Anticommuting sets for the transverse-field Ising model on an infinite three-leg ladder

Each site has a spin ½ with Pauli matrices X, Y, Z, and a string is a product of these. H is the sum of h over all shifts of the site numbers by multiples of 3. Enclose the ground-state energy per cell, e₀, for
  (a) h = 3Z₁Z₂ + Z₁Z₄ + 3Z₂Z₃ + 3Z₂Z₅ + Z₃Z₆ − 2X₁ − 2X₂ − 2X₃
  (b) h = −Z₁Z₂ − Z₁Z₄ − Z₂Z₃ − 2Z₂Z₅ − Z₃Z₆ − 4X₁ − 4X₂ − 4X₃
  (c) h = −2Z₁Z₂ + 3Z₁Z₄ − 2Z₂Z₃ + 3Z₂Z₅ + 3Z₃Z₆ − X₁ − 2X₂ − X₃

Bounds are rounded outwards (lower ones down, upper ones up). Percentages come from the rounded numbers as printed.

(a) Giving each term its own lowest eigenvalue, e₀ ≥ −17. After averaging the state over shifts, a string and its shifts have the same mean. These terms anticommute:
  Z₁Z₂ with X₁, X₂
  Z₁Z₄ with X₁, X₄
  Z₂Z₃ with X₂, X₃
  Z₂Z₅ with X₂, X₅
  Z₃Z₆ with X₃, X₆
A sum Σ aP of mutually anticommuting strings squares to Σ a², so it is at least −√(Σ a²). Splitting the terms into such groups,
  −2X₁ + 3Z₁Z₂ ≥ −√(4 + 9) = −√13
  −2X₂ + 3Z₂Z₅ ≥ −√(4 + 9) = −√13
  −2X₃ + 3Z₂Z₃ ≥ −√(4 + 9) = −√13
  Z₁Z₄ + Z₃Z₆ ≥ −2 (term by term)
and e₀ ≥ −2 − 3√13 ≥ −12.8167.

Putting a = ⟨P⟩ gives Σ⟨P⟩² ≤ 1 on any such set. These inequalities can be added with weights, even where the sets overlap. The weighted sets
  5 × {Z₁Z₂, X₁}
  1 × {Z₁Z₂, X₂}
  1 × {Z₂Z₃, X₂}
  5 × {Z₂Z₃, X₃}
  2 × {Z₁Z₄, X₁}
  6 × {Z₂Z₅, X₂}
  2 × {Z₃Z₆, X₃}
add up to 6⟨Z₁Z₂⟩² + 2⟨Z₁Z₄⟩² + 6⟨Z₂Z₃⟩² + 6⟨Z₂Z₅⟩² + 2⟨Z₃Z₆⟩² + 7⟨X₁⟩² + 8⟨X₂⟩² + 7⟨X₃⟩² ≤ 22. By Cauchy–Schwarz, with each squared coupling divided by its coefficient in that sum,
  ⟨h⟩² ≤ 22·(9/6 + 1/2 + 9/6 + 9/6 + 1/2 + 4/7 + 4/8 + 4/7) = 1100/7,
so e₀ ≥ −10√77/7 ≥ −12.5357.

For an upper bound, start from the uniform mixture with Z₁Z₂ = Z₂Z₃ = Z₁Z₄ = −1, repeated every three sites. With c = cos θ and s = sin θ, U = exp(iθG/2) has U†PU = cP + i·sPG if P anticommutes with G. Apply U, with all its repeats, in turn for
  G = Y₁Z₂, c₁ = 12/13, s₁ = 5/13
  G = Z₂Y₃, c₂ = 12/13, s₂ = 5/13
  G = Y₂Z₃, c₃ = 40/41, s₃ = 9/41
Only products of the fixed strings have nonzero means in the starting state, so ⟨Z₁Z₂⟩ = −c₁c₃ = −480/533, ⟨Z₁Z₄⟩ = −c₁² = −144/169, ⟨Z₂Z₃⟩ = −c₂c₃ = −480/533, ⟨Z₂Z₅⟩ = −c₃² = −1600/1681, ⟨Z₃Z₆⟩ = −c₂² = −144/169, ⟨X₁⟩ = s₁ = 5/13, ⟨X₂⟩ = c₂s₃ = 108/533, ⟨X₃⟩ = s₂c₃ = 200/533. This gives ⟨h⟩ = 3·(−480/533) − 144/169 + 3·(−480/533) + 3·(−1600/1681) − 144/169 − 2·(5/13) − 2·(108/533) − 2·(200/533) ≤ −11.8879.

Hence −12.5357 ≤ e₀ ≤ −11.8879, a gap of 5.4% of the trial energy's depth below the spectrum's mean (at 0). A ring of 12 sites gives −11.960 (uncertified).

(b) Term by term, e₀ ≥ −18. Grouping the terms,
  −4X₁ − Z₁Z₂ ≥ −√(16 + 1) = −√17
  −4X₂ − 2Z₂Z₅ ≥ −√(16 + 4) = −2√5
  −4X₃ − Z₂Z₃ ≥ −√(16 + 1) = −√17
  −Z₁Z₄ − Z₃Z₆ ≥ −2 (term by term)
and e₀ ≥ −2 − 2√5 − 2√17 ≥ −14.7184.

The weighted sets
  1 × {Z₁Z₂, X₁}
  1 × {Z₂Z₃, X₃}
  1 × {Z₁Z₄, X₁}
  2 × {Z₂Z₅, X₂}
  1 × {Z₃Z₆, X₃}
add up to ⟨Z₁Z₂⟩² + ⟨Z₁Z₄⟩² + ⟨Z₂Z₃⟩² + 2⟨Z₂Z₅⟩² + ⟨Z₃Z₆⟩² + 2⟨X₁⟩² + 2⟨X₂⟩² + 2⟨X₃⟩² ≤ 6. By Cauchy–Schwarz,
  ⟨h⟩² ≤ 6·(1 + 1 + 1 + 4/2 + 1 + 16/2 + 16/2 + 16/2) = 180,
so e₀ ≥ −6√5 ≥ −13.4165.

For an upper bound, take these blocks side by side (unnormalized, with Z = 1 on ↑), repeated every three sites:
  4|↑⟩ + 5|↓⟩ on site 1, with ⟨X₁⟩ = 40/41, ⟨Z₁⟩ = −9/41
  2|↑↑⟩ + 2|↑↓⟩ + 3|↓↑⟩ + 4|↓↓⟩ on sites 2 and 3, with ⟨X₂⟩ = 28/33, ⟨Z₂⟩ = −17/33, ⟨X₃⟩ = 32/33, ⟨Z₃⟩ = −7/33, ⟨Z₂Z₃⟩ = 7/33
A term's mean is the product of its parts' means in the blocks. This gives ⟨h⟩ = −(−9/41)·(−17/33) − (−9/41)·(−9/41) − 7/33 − 2·(−17/33)·(−17/33) − (−7/33)·(−7/33) − 4·(40/41) − 4·(28/33) − 4·(32/33) ≤ −12.1243.

Hence −13.4165 ≤ e₀ ≤ −12.1243, a gap of 11% of the trial energy's depth below the spectrum's mean (at 0). A ring of 12 sites gives −12.571.

(c) Term by term, e₀ ≥ −17. Grouping the terms,
  −X₁ + 3Z₁Z₄ ≥ −√(1 + 9) = −√10
  −2X₂ + 3Z₂Z₅ ≥ −√(4 + 9) = −√13
  −X₃ + 3Z₃Z₆ ≥ −√(1 + 9) = −√10
  −2Z₁Z₂ − 2Z₂Z₃ ≥ −4 (term by term)
and e₀ ≥ −4 − 2√10 − √13 ≥ −13.9302.

The weighted sets
  2 × {Z₁Z₂, X₂}
  2 × {Z₂Z₃, X₂}
  3 × {Z₁Z₄, X₁}
  3 × {Z₂Z₅, X₂}
  3 × {Z₃Z₆, X₃}
add up to 2⟨Z₁Z₂⟩² + 3⟨Z₁Z₄⟩² + 2⟨Z₂Z₃⟩² + 3⟨Z₂Z₅⟩² + 3⟨Z₃Z₆⟩² + 3⟨X₁⟩² + 7⟨X₂⟩² + 3⟨X₃⟩² ≤ 13. By Cauchy–Schwarz,
  ⟨h⟩² ≤ 13·(4/2 + 9/3 + 4/2 + 9/3 + 9/3 + 1/3 + 4/7 + 1/3) = 3887/21,
so e₀ ≥ −13.6050.

For an upper bound, start from the uniform mixture with Z₁Z₂ = 1, Z₁Z₄ = Z₃Z₆ = −1, repeated every three sites. Apply U, with all its repeats, for
  G = Z₁Y₂, c₁ = 24/25, s₁ = −7/25
Then ⟨Z₁Z₂⟩ = c₁ = 24/25, ⟨Z₁Z₄⟩ = ⟨Z₃Z₆⟩ = −1, ⟨Z₂Z₃⟩ = ⟨X₁⟩ = ⟨X₃⟩ = 0, ⟨Z₂Z₅⟩ = −c₁² = −576/625, ⟨X₂⟩ = −s₁ = 7/25. This gives ⟨h⟩ = −2·(24/25) + 3·(−1) + 3·(−576/625) + 3·(−1) − 2·(7/25) = −11.2448.

Hence −13.6050 ≤ e₀ ≤ −11.2448, a gap of 21% of the trial energy's depth below the spectrum's mean (at 0). A ring of 12 sites gives −13.326.